One electron on the bare nuclei of C₂H₈NP (SMILES CC(N)P)

The 12 nuclei of C₂H₈NP are fixed by this idealized Z-matrix, in bohr and degrees:
C1
C2 C1 2.85
N3 C2 2.75 C1 112
P4 C2 3.45 C1 115 N3 −110
H5 C1 2.05 C2 113 N3 55
H6 C1 2.05 C2 111 N3 175
H7 C1 2.05 C2 111 N3 −65
H8 C2 2.05 C1 111 H5 180
H9 N3 1.9 C2 109 C1 −60
H10 N3 1.95 C2 108 C1 −175
H11 P4 2.65 C2 98 C1 40
H12 P4 2.65 C2 97 C1 −55
One nonrelativistic electron in ℝ³ has H = −½Δ − Σ Zᵢ/rᵢ in atomic units. We enclose the deepest levels of this ion, C₂H₈NP⁴¹⁺.

Bounds are rounded outwards (lower ones down, upper ones up). Percentages come from the printed numbers.

Near a nucleus Z, the other 11 attract by Φ + U₁ + U₂ + …, where the multipole Uₗ has the angular mean square (Mₗrˡ)²/(2l+1), so M₁ is the field. Its 1s level should be near e = −Z²/2 − Φ. Distances are shown rounded, but all sums use them unrounded.
P4: Φ = 6/5.32 + 6/3.45 + 7/4.68 + 1/5.72 + 1/5.81 + 1/7.13 + 1/4.56 + 1/4.85 + 1/4.71 + 2×1/2.65 ≈ 6.242, so e ≈ −118.742. The fields, 0.50 from C2, 0.32 from N3, 0.21 from C1, 0.14 from H11 and 7 more, combine to M₁ = 1.10; M₂ = 0.179 and M₃ = 0.062.

Cutting space into disjoint balls and their exterior, with Neumann conditions, lowers every level. For a nucleus alone in a ball of radius d, the slopes of hydrogen's regular s and p solutions at Zd give floors, in units of Z²: P (d = 1) has its first two levels above −0.501×225 and −0.126×225; N (d = 0.7) has no level under −0.508×49; C (d = 0.7) has no level under −0.522×36; H (d = 0.6) has no level under −2.557. In P4's ball the others attract by at most Σ Z/(distance − 1) ≈ 6/4.32 + 6/2.45 + 7/3.68 + 1/4.72 + 1/4.81 + 1/6.13 + 1/3.56 + 1/3.85 + 1/3.71 + 2×1/1.65, which rounds up to 8.4. The exterior's potential is harmonic, so it is lowest on some ball's surface. For each ball, here are that attraction, the floors under its first two levels, and the floor under the potential on its surface.
ball | others | first | second | surface
C1 | 11.2 | −30.0 | – | −19.8
C2 | 14.5 | −33.3 | – | −23.1
N3 | 11.2 | −36.1 | – | −21.2
P4 | 8.4 | −121.2 | −36.8 | −23.4
H9 (the worst H) | 13.8 | −16.4 | – | −15.5
So at most one level lies under ρ = −36.8, set by P4's second level, and the ground energy is at least −121.2, against −882 for the united atom. The balls tried give no ρ a full hartree above the 1s levels of C and N, so those aren't enclosed.

With that count, Temple's lower bound lies about σ²/(−36.8 − e) under the energy of a trial function with variance σ². A plain 1s has σ² ≈ M₁²/Z² + 9M₂²/2Z⁴ + 45M₃²/Z⁶. The factor 1 + Σ Uₗ(1/(lZ²) + r/((l+1)Z)), over l ≤ L, cancels those multipoles and gains about 9M₁²/4Z⁴ + 15M₂²/2Z⁶ + 525M₃²/8Z⁸.
P4: σ² ≈ 1.10²/225 + 0.179²/11250 + 0.062²/253125 ≈ 0.0054, and with every remainder bounded it is at most 0.0055, costing 0.0055/81.9 = 6.7×10⁻⁵. Polarizing gains 5.4×10⁻⁵ + 2.1×10⁻⁸ + 9.8×10⁻¹¹, and leaves σ² ≤ 3.2×10⁻⁶, 3.8×10⁻⁸, 2.2×10⁻⁸ for L = 1, 2, 3.

Temple's and Ritz's bounds take 0.1 s of interval arithmetic. The table has the level's enclosure without polarization, its widths before rounding as L grows, and the best enclosure.
level | near | L=0 | widths at L=1, 2, 3 | best | width/Φ
1 | P4 | [−118.741621, −118.741554] | 4×10⁻⁸, 4×10⁻¹⁰, 2×10⁻¹⁰ | [−118.741608545, −118.741608544] | 2×10⁻⁸%

To more digits P4's e is in [−118.7415544, −118.7415543], so level 1 lies between 5.41×10⁻⁵ and 5.43×10⁻⁵ below it. The balls' −121.2 was 2.1% too low.